The transverse-field Ising model on a pair of 6-rings joined by one bond, at Γ = 2

With Pauli matrices on 12 sites, H = C − Γ Σ Xᵢ and C = Σ J ZᵢZⱼ over 13 bonds:
J = 2 on 1–6, 5–6, 7–12
J = 1 on 2–3, 4–5, 8–9, 9–10, 10–11, 11–12
J = −1 on 1–2, 1–7, 3–4, 7–8
Bound the lowest energy E₀.

Bounds are rounded outwards (lower ones down, upper ones up), and the values g(b) are rounded down before they are summed. Errors come from the printed bounds.

C is least, −14, in 10 configurations, such as {1,2,5,7,8,11} down, which frustrates 9–10. So −14 − 12×2 = −38 ≤ E₀ ≤ −24, the energy with every X = 1. Give each site half of its bonds' energy, of size at most ½Σ|J|. Xᵢ anticommutes with that, so E₀ ≥ −7×√(2² + 1²) − 2×√(2² + 1.5²) − 3×√(2² + 2²) ≥ −29.138.

No off-diagonal element is positive, so E₀ ≥ min Hψ/ψ over configurations, for any ψ > 0 (Barta). Take ψ = r^(C/2) with r = 0.797. If flipping site i raises C by 2bᵢ, then Hψ/ψ = Σ g(bᵢ) with g(b) = −b/2 − 2×0.797ᵇ, which is at least −2.807 at b = 4, −2.513 at 3, −2.271 at 2, −2.094 at 1, −2 at 0, −2.01 at −1, −2.149 at −2, −2.451 at −3, −2.957 at −4. The worst configuration at each value of C:
C | configurations | down spins of the worst | Hψ/ψ
−14 | 10 | {1,2,5,7,8,11} | 3g(4) + 2g(3) + 5g(2) + 2g(0) ≥ −28.802
−12 | 12 | {3,4,6,9,11} | 2g(4) + g(3) + 7g(2) + g(0) + g(−1) ≥ −28.034
−10 | 82 | {1,2,5,7…11} | 3g(4) + 2g(3) + 3g(2) + 2g(0) + 2g(−2) ≥ −28.558
−8 | 192 | {3,4,6,9} | 2g(4) + g(3) + 5g(2) + 2g(0) + g(−2) + g(−3) ≥ −28.082
−6 | 270 | {1,2,5,8,10} | g(4) + g(3) + 6g(2) + 2g(0) + g(−3) + g(−4) ≥ −28.354
−4 | 532 | {3,4,6} | 2g(4) + g(3) + 3g(2) + 2g(0) + 3g(−2) + g(−3) ≥ −27.838
−2 | 662 | {1,2,5,8} | g(4) + g(3) + 4g(2) + 2g(0) + 2g(−2) + g(−3) + g(−4) ≥ −28.11
0 | 576 | {1,3,4,6,8,10} | g(3) + 4g(2) + 4g(0) + g(−3) + 2g(−4) ≥ −27.962
2 | 662 | {1,2,5,6,8,10} | 5g(2) + 2g(0) + g(−1) + g(−2) + g(−3) + 2g(−4) ≥ −27.879
4 | 532 | {2,3,7,8,11} | g(3) + 3g(2) + 2g(0) + 3g(−2) + g(−3) + 2g(−4) ≥ −28.138
6 | 270 | {1,3,4,5,6,8,10} | 3g(2) + 4g(0) + 2g(−3) + 3g(−4) ≥ −28.586
8 | 192 | {2,3,7,11} | g(3) + g(2) + 2g(0) + 5g(−2) + g(−3) + 2g(−4) ≥ −27.894
10 | 82 | {1,4,5,6,8,10} | 2g(2) + 2g(0) + 3g(−2) + 2g(−3) + 3g(−4) ≥ −28.762
12 | 12 | {2,3,7} | g(1) + g(0) + 7g(−2) + g(−3) + 2g(−4) ≥ −27.502
14 | 10 | {1,4,5,6,8} | 2g(0) + 5g(−2) + 2g(−3) + 3g(−4) ≥ −28.518
So Barta's bound is E₀ ≥ −28.802.

The eigenvector certifies −26.85213 ≤ E₀ ≤ −26.85212. It has mean X ≈ 0.87, and weight ≈ 0.081 on the 10 minima of C. Optimized Barta and Rayleigh bounds, with sizes counted after symmetry, and errors from that upper end relative to the 2.85212 that it gains below −24:
  log ψ ∝ C (1 parameter): −28.789 (68%) and −26.737 (4.0%)
  a weight per bond (13 parameters): −28.548 (59%) and −26.741 (3.9%)
  + ZᵢZⱼ at distance 2 (29 parameters, 0.6 s): −27.412 (20%) and −26.837 (0.53%)
  + all ZᵢZⱼ (66 parameters, 1 s): −27.103 (8.8%) and −26.8496 (0.088%)
  + any function of each bᵢ (68 parameters, 1 s): −27.037 (6.5%) and −26.8503 (0.064%)
Minimizing ⟨H⟩ subject only to ⟨O†O⟩ ≥ 0 needs no enumeration. It gives −27.080 (8.0%; 210 moments) with O spanned by 1 and single Paulis, −27.080 (8.0%; 402 moments) with bond ZZ too and −26.867 (0.52%; 2310 moments, 3 s) with all bond strings.

The two simple lower bounds at other fields, each retuned, with wC shared out among the sites and the rest bounded by C's minimum:
Γ | w | anticommutation ≥ | r | Barta ≥ | E₀ ≤
0.25 | 0.35 | −15.51 | 0.474 | −14.88 | −14.57
1 | 1 | −20.22 | 0.682 | −19.61 | −18.04
3 | 1 | −39.67 | 0.853 | −39.41 | −37.85
10 | 1 | −121.17 | 0.9515 | −121.09 | −120.55